LiBe⁶⁺ at a bond length of 8, lowest δ state: a lower bound from the local energy, built term by term

An electron moves around two fixed nuclei on the z axis: A, of charge 4, at z = −4, and B, of charge 3, at z = 4. Its distances are a from A and b from B. E is the lowest level with angular momentum 2 about the z axis. In atomic units, without the constant Coulomb energy between A and B,
  H = −∇²/2 + V, with V = −4/a − 3/b.
A large variational calculation gives E ≈ −1.256333 (computed), and the continuum for this symmetry starts at 0. The task is to prove a lower bound without a basis set.

The configurations are |a − b| ≤ 8 ≤ a + b. Let c = (a² + b² − 64)/(2ab), the cosine of the angle between the directions to A and B. The lowest state is unique and has no nodes beyond those that its symmetry forces, so it is χ times a function of a and b, where χ = (x + iy)². As ∇²χ = 0, ∇²(χf) = χΔf, where Δf = ∇²f + 2∇χ·∇f/χ. Then
  |∇a|² = 1, |∇b|² = 1, ∇a·∇b = c, Δa = 6/a, Δb = 6/b.

The local energy of φ = χ exp(−S) is
  W = Hφ/φ = V + ΔS/2 − |∇S|²/2.
For any state ψ of this form, integration by parts gives ⟨ψ|H − W|ψ⟩ = ∫|∇ψ − ψ∇φ/φ|²/2 ≥ 0, so E ≥ inf W (Barta's inequality). Here S must be finite inside the region. It may have cusps, but no kink across a surface, which would add a delta function to W. W is concave in the coefficients of S, so optimizing them is a convex problem with one constraint for each configuration, and only a few constraints are active. Adding a multiple of f to S changes W at the rate Δf/2 − ∇S·∇f. It can raise the best bound by at most its coefficient times the sum of these rates, weighted by the active constraints' Lagrange multipliers. Limits are for ε → 0⁺. Where W diverges, the constraint is that its leading coefficient is not negative, and the rates are those of that coefficient. The rates use the printed coefficients. Multipliers and optimized values are only computed. The multipliers add up to 1, apart from those where W diverges, and negligible ones are left out. “Proved” means that W ≥ the bound, with its denominators cleared, was verified rigorously for all configurations by Bernstein subdivision. Proved bounds are rounded down, and the gaps and their percentages come from the bounds and E as printed.

Start with S = αa + βb, for which
  W = (3α − 4)/a + 3(β − 1)/b − α²/2 − β²/2 − αβc.
With β = 1 and α = 1.34, E ≥ −2.74 is proved, which leaves a gap of 1.5 to the computed E.
At the optimum, the active constraints are:
  (1) a = 10, b = 2 (on the axis, on the side of B): W = −0.5α² − αβ − 0.5β² + 0.3α + 1.5β − 1.9, multiplier 1
  (2) a = ε, b = 8 + ε (at A): εW → 3α − 4, multiplier 0.68
  (3) a = 8 + ε, b = ε (at B): εW → 3β − 3, multiplier 0.28
Constraint (1) lies on a = 8 + b, where
  W = 3(β − 1)/b − (α + β)²/2 + (3α − 4)/(8 + b).

Each new term comes from a scan of simple ones, with constants sized from the variational wave function. Every candidate in turn is added, with all the coefficients roughly optimized, and one is picked by how much of the gap it closes, with a penalty for a long Δf. The other candidates shown are sampled afterwards, favouring those that gain, but leaving out any that beat it or nearly tie. Pairs of the candidates shown are tried too, though some may be skipped. A pair is kept only if it looks clearly better than those tried that include the term picked and have no tiny coefficient. The search also tries dropping a term that it added earlier, or changing any constant in it. These tries are reported only when they are adopted.

Round 1. About 30 candidates are tried for a term γf, including these:
  f = ln(3 + a²), Δf = 14/(3 + a²) − 4a²/(3 + a²)².
  f = (a − b)²/(100 + (a − b)²), Δf = 200(6400 − 892a² + 1784ab − 892b² − 3a⁴ + 12a³b − 18a²b² + 12ab³ − 3b⁴)/(ab(100 + a² − 2ab + b²)³).
  f = ln(13 − a + b), Δf = −6/(a(13 − a + b)) + 6/(b(13 − a + b)) + 2(c − 1)/(13 − a + b)².
  f = ln(20 + a²), Δf = 14/(20 + a²) − 4a²/(20 + a²)².
One more from the sample is left out, because its weighted sum of rates is unreliable.
With all the coefficients optimized again:
  f | rates at (1), (2), (3) | weighted sum | best γ | bound
  ln(3 + a²) | −0.41, 0, 0 | −0.41 | no gain (meaning under about 1% of what is left to gain)
  (a − b)²/(100 + (a − b)²) | −0.071, −0.18, −0.18 | −0.24 | −7.6 | −1.32
  ln(13 − a + b) | 0.24, −0.14, 0.6 | 0.31 | 8.0 | −1.27
  ln(20 + a²) | −0.35, 0, 0 | −0.35 | no gain
Keep ln(13 − a + b), so that S = αa + βb + γ ln(13 − a + b).
With γ = 8, β = −0.33 and α = 1.743, E ≥ −1.2706 is proved, which leaves a gap of 0.014.
At the optimum, the active constraints are:
  (1) a = 2.2, b = 8.18 (on the side of A): multiplier 0.97
  (2) a = 8.3, b = 2.2 (on the side of B): multiplier 0.03

Round 2. About 25 candidates are tried for a term δf, including these:
  f = (a − b)²/(30 + (a − b)²), Δf = 180(640 − 134a² + 268ab − 134b² − a⁴ + 4a³b − 6a²b² + 4ab³ − b⁴)/(ab(30 + a² − 2ab + b²)³).
  f = (a − b)⁶, Δf = 36(a − b)⁵/a − 36(a − b)⁵/b + 60(1 − c)(a − b)⁴.
  f = ln(20 + a²).
  f = ln(200 + b²), Δf = 14/(200 + b²) − 4b²/(200 + b²)².
  f = 1/(a + b), Δf = −6/(a(a + b)²) − 6/(b(a + b)²) + 4(1 + c)/(a + b)³.
  f = ln(20 + b²), Δf = 14/(20 + b²) − 4b²/(20 + b²)².
  f = ln(3 + a), Δf = 6/(a(3 + a)) − 1/(3 + a)².
With all the coefficients optimized again:
  f | rates at (1), (2) | weighted sum | best δ | bound
  (a − b)²/(30 + (a − b)²) | −0.015, −0.078 | −0.017 | −0.39 | −1.2636
  (a − b)⁶ | 29000, −11000 | 28000 | 0.00000012 | −1.2673
  ln(20 + a²) | 0.029, −0.089 | 0.025 | 0.18 | −1.2662
  ln(200 + b²) | 0.0013, 0.013 | 0.0017 | 0.93 | −1.2695
  1/(a + b) | 0.0021, 0.0028 | 0.0021 | 2.3 | −1.2653
  ln(20 + b²) | −0.0080, 0.092 | −0.005 | −0.92 | −1.2654
  ln(3 + a) | −0.014, −0.043 | −0.015 | −0.24 | −1.2665
Keep (a − b)²/(30 + (a − b)²), so that S = αa + βb + γ ln(13 − a + b) + δ(a − b)²/(30 + (a − b)²).
With δ = −0.4, γ = 7.3, β = −0.265 and α = 1.677, E ≥ −1.2637 is proved, which leaves a gap of 0.0074.
At the optimum, the active constraints are:
  (1) a = 2, b = 8.4 (on the side of A): multiplier 0.756
  (2) a = 3.6, b = 6.8 (on the side of A): multiplier 0.24
  (3) a = 8.4, b = 2 (on the side of B): multiplier 0.004

Round 3. About 25 candidates are tried for a term ηf, including these:
  f = ln(20 + b²).
  f = 1/(a + b).
  f = ln(10 + ab), Δf = −5(128 − 14a² − 14b² − a³b − ab³)/(ab(10 + ab)²).
  f = ln(10 + b), Δf = 6/(b(10 + b)) − 1/(10 + b)².
  f = b/(3 + a), Δf = 6/(b(3 + a)) − 6b/(a(3 + a)²) − 2c/(3 + a)² + 2b/(3 + a)³.
  f = a²/(10 + a), Δf = 14/(10 + a) − 10a/(10 + a)² + 2a²/(10 + a)³.
With all the coefficients optimized again:
  f | rates at (1), (2), (3) | weighted sum | best η | bound
  ln(20 + b²) | −0.033, 0.082, 0.10 | −0.0049 | −0.76 | −1.2617
  1/(a + b) | 0.0023, 0.0016, 0.0023 | 0.0021 | 2.3 | −1.2588
  ln(10 + ab) | −0.013, −0.065, 0.062 | −0.025 | −0.040 | −1.2626
  ln(10 + b) | −0.0092, 0.024, 0.035 | −0.0011 | −2.5 | −1.2622
  b/(3 + a) | −0.022, 0.16, 0.046 | 0.022 | 0.029 | −1.2630
  a²/(10 + a) | 0.10, −0.16, −0.31 | 0.036 | 0.061 | −1.2618
Keep 1/(a + b), so that S = αa + βb + γ ln(13 − a + b) + δ(a − b)²/(30 + (a − b)²) + η/(a + b).
With η = 2.3, δ = −0.4, γ = 7.3, β = −0.2416 and α = 1.6975, E ≥ −1.2589 is proved, which leaves a gap of 0.0026.
At the optimum, the active constraints are:
  (1) a = 2.24, b = 8.64 (on the side of A): multiplier 0.666
  (2) a = 3.85, b = 7.04 (on the side of A): multiplier 0.27
  (3) a = 0.8, b = 7.2 (between A and B, on the side of A): multiplier 0.06
  (4) a = 8.6, b = 2.2 (on the side of B): multiplier 0.004

Round 4. Try other constants in the term ln(13 − a + b), written as ln(8 + k − a + b):
  k = 1: −1.26497
  k = 2: −1.25833
  k = 10: −1.25956
Keep k = 2, so that S = αa + βb + γ ln(10 − a + b) + δ(a − b)²/(30 + (a − b)²) + η/(a + b).
With η = 2.3, δ = −0.22, γ = 4.34, β = −0.1444 and α = 1.5998, E ≥ −1.2584 is proved, which leaves a gap of 0.0021.

So far, S = 1.5998a − 0.1444b + 4.34 ln(10 − a + b) − 0.22(a − b)²/(30 + (a − b)²) + 2.3/(a + b)
gives E ≥ −1.2584. The gap is 0.14% of the first one, and 0.16% of the binding energy. Optimized, all the terms give −1.2583, and leaving out one that was added earlier would give:
  without ln(10 − a + b): −1.69
  without (a − b)²/(30 + (a − b)²): −1.2622

The search went further. Those steps are left out, as each gained little or was not proved, but they did lead to a better bound. The best one proved is E ≥ −1.25826, which leaves a gap of 0.0019, and comes from
  S = 1.6048a − 0.1495b + 4.4 ln(10 − a + b) − 0.21(a − b)²/(30 + (a − b)²) + 2.3/(a + b) + 0.000000012(a − b)⁶.